A sum of squares for a multi-spin Ising model in a transverse field on an octahedron

Each site has a spin ½ with Pauli matrices X, Y, Z, and a string is a product of these. Enclose the lowest eigenvalue E₀ of
  (a) H = Z₁Z₂Z₃ + Z₁Z₂Z₄ + Z₁Z₂Z₅Z₆ + Z₁Z₃Z₄Z₆ + Z₁Z₃Z₅ + Z₁Z₄Z₅ + Z₂Z₃Z₄Z₅ + Z₂Z₃Z₆ + Z₂Z₄Z₆ + Z₃Z₅Z₆ + Z₄Z₅Z₆ − X₁ − X₂ − X₃ − X₄ − X₅ − X₆
  (b) H = 3Z₁Z₂Z₃ + 3Z₁Z₂Z₄ + 3Z₁Z₂Z₅Z₆ + 3Z₁Z₃Z₄Z₆ + 3Z₁Z₃Z₅ + 3Z₁Z₄Z₅ + 3Z₂Z₃Z₄Z₅ + 3Z₂Z₃Z₆ + 3Z₂Z₄Z₆ + 3Z₃Z₅Z₆ + 3Z₄Z₅Z₆ − X₁ − X₂ − X₃ − X₄ − X₅ − X₆

Bounds are rounded outwards (lower ones down, upper ones up). Percentages come from the rounded numbers as printed.

(a) Giving each term its own lowest eigenvalue, E₀ ≥ −17. The aim is to write the energy as a constant plus squares A†A, whose means cannot be negative. H is unchanged by the site permutations (1 2 3 6 5 4), (1 6) and (1 2 6 5). Average the ground state over the group that these generate, and write ≃ between operators that then have equal means. Then H ≃ 8Z₁Z₂Z₃ + 3Z₁Z₂Z₅Z₆ − 6X₁. In A†A, two strings with real coefficients leave a cross term only if they commute, and a relative factor i reverses that. Take
  A₁ = 7 + 2Z₁Z₂Z₅Z₆ + 2Z₁Z₃Z₅ + 2Z₁Z₄Z₅ + Z₃Z₅Z₆ + Z₄Z₅Z₆ − 5X₅ − Z₂Z₅
    A₁² = 89 + 28Z₁Z₂Z₅Z₆ + 28Z₁Z₃Z₅ + 28Z₁Z₄Z₅ + 14Z₃Z₅Z₆ + 14Z₄Z₅Z₆ − 70X₅ − 14Z₂Z₅ + 6Z₂Z₃Z₆ + 6Z₂Z₄Z₆ + 4Z₁Z₆ + 10Z₃Z₄ + 8Z₁Z₃Z₄Z₆ ≃ 89 + 36Z₁Z₂Z₅Z₆ + 96Z₁Z₂Z₃ − 70X₁
Let W = A₁², and compare it with the energy term by term:
operator | coefficient in W | in 12H
Z₁Z₂Z₃ | 96 | 96
Z₁Z₂Z₅Z₆ | 36 | 36
X₁ | −70 | −72
1 | 89 | 0
So 12H ≃ W − 89 − 2X₁. As ⟨W⟩ ≥ 0 and no string's mean exceeds 1 in size, E₀ ≥ (−89 − 2)/12 = −91/12 ≥ −7.5834.

For an upper bound, start from the state with X₁ = X₂ = X₃ = X₄ = X₅ = X₆ = 1. With c = cos θ and s = sin θ, U = exp(iθG/2) has U†PU = cP + i·sPG if P anticommutes with G. Apply U in turn for
  G = Y₁Z₃Z₅, c₁ = 24/25, s₁ = −7/25
  G = Z₁Y₄Z₅, c₂ = 24/25, s₂ = −7/25
  G = Z₂Y₄Z₆, c₃ = 24/25, s₃ = −7/25
  G = Y₁Z₂Z₄, c₄ = 24/25, s₄ = −7/25
Only products of the fixed strings have nonzero means in the starting state, so ⟨Z₁Z₂Z₃⟩ = ⟨Z₁Z₂Z₅Z₆⟩ = ⟨Z₁Z₃Z₄Z₆⟩ = ⟨Z₂Z₃Z₄Z₅⟩ = ⟨Z₂Z₃Z₆⟩ = ⟨Z₃Z₅Z₆⟩ = ⟨Z₄Z₅Z₆⟩ = 0, ⟨Z₁Z₂Z₄⟩ = c₁c₂s₄ = −4032/15625, ⟨Z₁Z₃Z₅⟩ = s₁c₄ = −168/625, ⟨Z₁Z₄Z₅⟩ = s₂c₃c₄ = −4032/15625, ⟨Z₂Z₄Z₆⟩ = c₂s₃ = −168/625, ⟨X₁⟩ = c₁c₂c₄ = 13824/15625, ⟨X₂⟩ = c₃c₄ = 576/625, ⟨X₃⟩ = c₁ = 24/25, ⟨X₄⟩ = c₂c₃c₄ = 13824/15625, ⟨X₅⟩ = c₁c₂ = 576/625, ⟨X₆⟩ = c₃ = 24/25. This gives ⟨H⟩ = −4032/15625 − 168/625 − 4032/15625 − 168/625 − 13824/15625 − 576/625 − 24/25 − 13824/15625 − 576/625 − 24/25 ≤ −6.5863.

Hence −7.5834 ≤ E₀ ≤ −6.5863, a gap of 15% of the trial energy's depth below the spectrum's mean (at 0). Numerically (uncertified) E₀ ≈ −7.2142, so the upper bound has 63% of the slack.

(b) Term by term, E₀ ≥ −39. Average as before. Then H ≃ 24Z₁Z₂Z₃ + 9Z₁Z₂Z₅Z₆ − 6X₁. Take
  A₁ = 6Z₁Z₃Z₅ + 2Z₂Z₃Z₆ + 2X₅ − iZ₁Z₂Y₃ − 3iZ₁Z₃Y₅ + 4Z₂Z₅ + 4Z₁Z₆ + iZ₁Y₃Z₄Z₆
    A₁†A₁ = 87 + 56Z₁Z₂Z₅Z₆ − 12Z₂X₃Z₅ − 36X₅ + 64Z₁Z₂Z₃ + 64Z₃Z₅Z₆ + 12X₃Z₄Z₅Z₆ + 8Z₂Z₃X₅Z₆ − 4Z₁X₃Z₆ + 4Z₁Z₂X₃Z₄ + 12Z₁Z₃Z₅ + 16Z₁X₅Z₆ − 2Z₂Z₄Z₆ − 24Z₁Z₂Z₃X₅ ≃ 87 + 56Z₁Z₂Z₅Z₆ − 36X₁ + 138Z₁Z₂Z₃
Let W = A₁†A₁:
operator | in W | in 6H
Z₁Z₂Z₃ | 138 | 144
Z₁Z₂Z₅Z₆ | 56 | 54
X₁ | −36 | −36
1 | 87 | 0
So 6H ≃ W − 87 + 6Z₁Z₂Z₃ − 2Z₁Z₂Z₅Z₆. Thus E₀ ≥ (−87 − 6 − 2)/6 = −95/6 ≥ −15.8334.

For an upper bound, take these blocks side by side (unnormalized, with Z = 1 on ↑):
  |↑↑↓⟩ + |↓↑↑⟩ + 7|↓↑↓⟩ + |↓↓↓⟩ on sites 1, 2 and 6, with ⟨X₁⟩ = ⟨X₂⟩ = ⟨X₆⟩ = 7/26, ⟨Z₁⟩ = ⟨Z₆⟩ = −25/26, ⟨Z₂⟩ = 25/26, ⟨Z₁Z₂⟩ = ⟨Z₂Z₆⟩ = −12/13, ⟨Z₁Z₆⟩ = 12/13, ⟨Z₁Z₂Z₆⟩ = 23/26
  7|↑↑↑⟩ + |↑↑↓⟩ + |↑↓↑⟩ + |↓↑↑⟩ on sites 3, 4 and 5, with ⟨X₃⟩ = ⟨X₄⟩ = ⟨X₅⟩ = 7/26, ⟨Z₃⟩ = ⟨Z₄⟩ = ⟨Z₅⟩ = 25/26, ⟨Z₃Z₄⟩ = ⟨Z₃Z₅⟩ = ⟨Z₄Z₅⟩ = 12/13, ⟨Z₃Z₄Z₅⟩ = 23/26
A term's mean is the product of its parts' means in the blocks. This gives ⟨H⟩ = 3·(−12/13)·(25/26) + 3·(−12/13)·(25/26) + 3·(23/26)·(25/26) + 3·(12/13)·(12/13) + 3·(−25/26)·(12/13) + 3·(−25/26)·(12/13) + 3·(25/26)·(23/26) + 3·(−12/13)·(25/26) + 3·(−12/13)·(25/26) + 3·(12/13)·(−25/26) + 3·(12/13)·(−25/26) − 7/26 − 7/26 − 7/26 − 7/26 − 7/26 − 7/26 = −5157/338 ≤ −15.2573.

Hence −15.8334 ≤ E₀ ≤ −15.2573, a gap of 3.8% of the trial energy's depth below the spectrum's mean (at 0). Numerically E₀ ≈ −15.5410, so the lower bound has 51% of the slack.